Weighted clusters for the spin-1 Heisenberg model in a field on the triangular lattice, h = 1.5

Spins 1 sit on the infinite triangular lattice. Its 2D cell has one site (A), and A(1,0) is A shifted by (1,0) cells. Each cell's three bonds are equivalent, with J = 1: A–A(1,0), A–A(0,1), A–A(1,−1).
H = Σ J Sᵢ·Sⱼ − h Σ Sᶻᵢ counts each bond once, with h = 1.5 and ħ = 1. Bound the ground-state energy per site, e.

Bounds are rounded outwards (lower ones down, upper ones up), and a tiny safety margin can shift even round values. Unless stated otherwise, gaps and percentages come from the printed numbers.

Let c be the mean of ⟨S·S⟩ over the bonds and m that of ⟨Sᶻ⟩ over the sites. Then e = 3c − 1.5 m. Let each bond take the field 0.25 |J| from each end. One bond has S·S = −2, −1, 1 at total spin 0, 1, 2, and its lowest levels there are −2, −1.25, 0.5. Term by term, e ≥ −3 × 2 = −6.0000.

Any state bounds e from above. These repeat a unit along the given cell vectors, perhaps with commuting or disjoint gates on top, so that interval arithmetic can evaluate them on the infinite lattice.
optimized unit | repeated by | e ≤
three unentangled spins | (1,1) (1,−2) | −1.625 + 10⁻⁶
three spins with 9 commuting gates exp(−iθSᶻSᶻ), one a bond, in local axes | (1,1) (1,−2) | −1.8783
one 10-site and one 8-site cluster | (4,−2) (1,4) | −1.8154
one 10-site and one 8-site cluster joined by four 3-site and two 2-site gates | (3,0) (3,−6) | −1.9046

For Anderson's cluster bound, spread one cell's total couplings, 3 for c and −1.5 for m, over the matching terms in a cluster, to make an operator W. Averaged over its symmetry copies, ⟨W⟩ = e in the ground state, so e ≥ λ for its lowest eigenvalue λ. The weights can be tuned, and other terms added with weights that cancel over equivalent places, since neither changes that average. These are five of 21 clusters tried with tuned weights, each the best trade-off of bound and simplicity in its size range, except III, picked as a weaker contrast:
I, a bond with two of its eight neighbours: A, A(1,0), A(0,1), A(1,−1)
II, a triangle with two of its nine neighbours: A, A(1,0), A(0,1), A(1,1), A(1,−1)
III, a bond with two of its eight neighbours and two further sites: A, A(1,0), A(−1,0), A(2,0), A(−2,0), A(3,0)
IV, A with its six neighbours: A, A(1,0), A(−1,0), A(0,1), A(0,−1), A(1,−1), A(−1,1)
V, A with its six neighbours and two further sites: A, A(−1,0), A(0,−1), A(−1,1), A(1,0), A(0,1), A(1,−1), A(1,−2), A(−1,2)

The table has certified lower bounds on e, with the number of free weights in brackets. The gap is from a row's best bound to the best trial state's energy, relative to that energy's magnitude, 1.9046.
cluster | sites | bonds | equal weights | tuned weights | added one- and two-site terms | added three-site terms | gap | seconds
I | 4 | 5 | −3.0001 | −2.5565 (2) | −2.4877 (8) | −2.4515 (12) | 29% | 0.8
II | 5 | 7 | −2.7820 | −2.3857 (5) | −2.3634 (23) | −2.3256 (59) | 22% | 2
III | 6 | 5 | −4.4875 | −4.3339 (4) | −4.3162 (28) | −4.3088 (92) | 126% | 6
IV | 7 | 12 | −2.5798 | −2.1558 (2) | −2.1514 (8) | −2.1282 (22) | 12% | 2
V | 9 | 16 | −2.4814 | −2.1427 (7) | −2.1010 (50) | not run | 10% | 33
On V, tuned weights close 59% of the gap from −2.4814 and added one- and two-site terms 7.2%. The 5 sites of II beat the 6 of III by 1.9832.

Number the sites of IV from 1 to 7. Each row's terms share its weight evenly.
for | terms | equal weight | mean in a ground state of that W | tuned weight
c | 1–2, 1–3, 1–4, 1–5, 1–6, 1–7 | 1.5 | −0.500 | 2.189
c | 2–4, 2–6, 3–5, 3–7, 4–7, 5–6 | 1.5 | −1.077 | 0.811
m | 1 | −3/14 | −0.500 | −0.626
m | 2, 3, 4, 5, 6, 7 | −9/7 | 0.250 | −0.874
Equal weights let c be −1.077 on 2–4 but −0.500 on the equivalent 1–2. Tuning gives these two terms the weights 0.14 and 0.36, and both means become −0.644 in a mixture of the tuned W's lowest states. For total Sᶻ = −3, −2, −1, 0, 1, W's lowest levels are −1.9782, −2.1175, −2.1561, −2.1531, −2.1461, and no other sector goes below the least of them. With these rounded weights, interval Cholesky factorization proves W ≥ −2.1561, so e ≥ −2.1561. The table's −2.1558 comes from a separate certificate, with the weights tuned to seven decimals.

That optimum still tells apart operators that the lattice makes equivalent. Added terms equalize the sets (a) and (b) in turn, each the best of up to four tried, using three of the six further free weights.
set | added terms | mean just before its turn | weight
(a) | Sᶻ₁Sᶻ₂, Sᶻ₁Sᶻ₄, Sᶻ₁Sᶻ₆, Sᶻ₁Sᶻ₃, Sᶻ₁Sᶻ₅, Sᶻ₁Sᶻ₇ | −0.311 | −0.03
(a) | Sᶻ₃Sᶻ₅, Sᶻ₃Sᶻ₇, Sᶻ₂Sᶻ₄, Sᶻ₅Sᶻ₆, Sᶻ₂Sᶻ₆, Sᶻ₄Sᶻ₇ | 0.007 | 0.03
(b) | Sᶻ₁(Sᶻ₂)², Sᶻ₁(Sᶻ₃)², Sᶻ₁(Sᶻ₄)², Sᶻ₁(Sᶻ₅)², Sᶻ₁(Sᶻ₆)², Sᶻ₁(Sᶻ₇)² | 0.090 | 0.094
(b) | (Sᶻ₁)²Sᶻ₂, (Sᶻ₁)²Sᶻ₃, (Sᶻ₁)²Sᶻ₄, (Sᶻ₁)²Sᶻ₅, (Sᶻ₁)²Sᶻ₆, (Sᶻ₁)²Sᶻ₇ | 0.081 | 0.003
(b) | Sᶻ₂(Sᶻ₄)², Sᶻ₂(Sᶻ₆)², Sᶻ₃(Sᶻ₅)², Sᶻ₃(Sᶻ₇)², (Sᶻ₂)²Sᶻ₄, Sᶻ₄(Sᶻ₇)², (Sᶻ₃)²Sᶻ₅, Sᶻ₅(Sᶻ₆)², (Sᶻ₂)²Sᶻ₆, (Sᶻ₅)²Sᶻ₆, (Sᶻ₃)²Sᶻ₇, (Sᶻ₄)²Sᶻ₇ | 0.077 | −0.097
The four earlier weights are now 2.157, 0.843, −0.653, −0.847. With this rounding, W ≥ −2.1517, so e ≥ −2.1517, a gain of 0.0044. With unrounded weights, the two steps bring 86% and 14% of the gain. The table's −2.1514 comes from a separate certificate, with all eight free weights tuned to seven decimals.

The best lower bound is the table's entry for V with added one- and two-site terms, whose certificate isn't printed. So −2.1010 ≤ e ≤ −1.9046, which is 0.2796 to 0.4760 below the unentangled state's −1.625. Diagonalizing 9 sites with periods (3,0) (0,3) gives an uncertified −2.0556.
uncertified mean | optimum of cluster V | best trial state | difference × coefficient in e
c | −0.6339 | −0.5517 | 0.2466
m | 0.1328 | 0.1663 | −0.0503
The last column adds up to 0.1963, which differs from cluster V's gap of 0.1964 owing to rounding.

Retuning cluster IV, without added terms, at other values of h gives these bounds, beside its uncertified means:
h | e ≥ | c | m
0 | −2.0393 | −0.68 | 0.00
0.5 | −2.0533 | −0.68 | 0.05
1 | −2.0899 | −0.66 | 0.11
2 | −2.2378 | −0.61 | 0.21
2.5 | −2.3504 | −0.56 | 0.26
3.5 | −2.6464 | −0.46 | 0.36
Used as a trial state at another h, the original ground state has energy e + (−m)(h − 1.5), which can't be below that row's bound. Since e ≤ −1.9046, h = 3.5 gives m ≤ (−2.6464 + 1.9046)/(−2) ≤ 0.371 and h = 0 gives m ≥ (−2.0393 + 1.9046)/1.5 ≥ −0.090.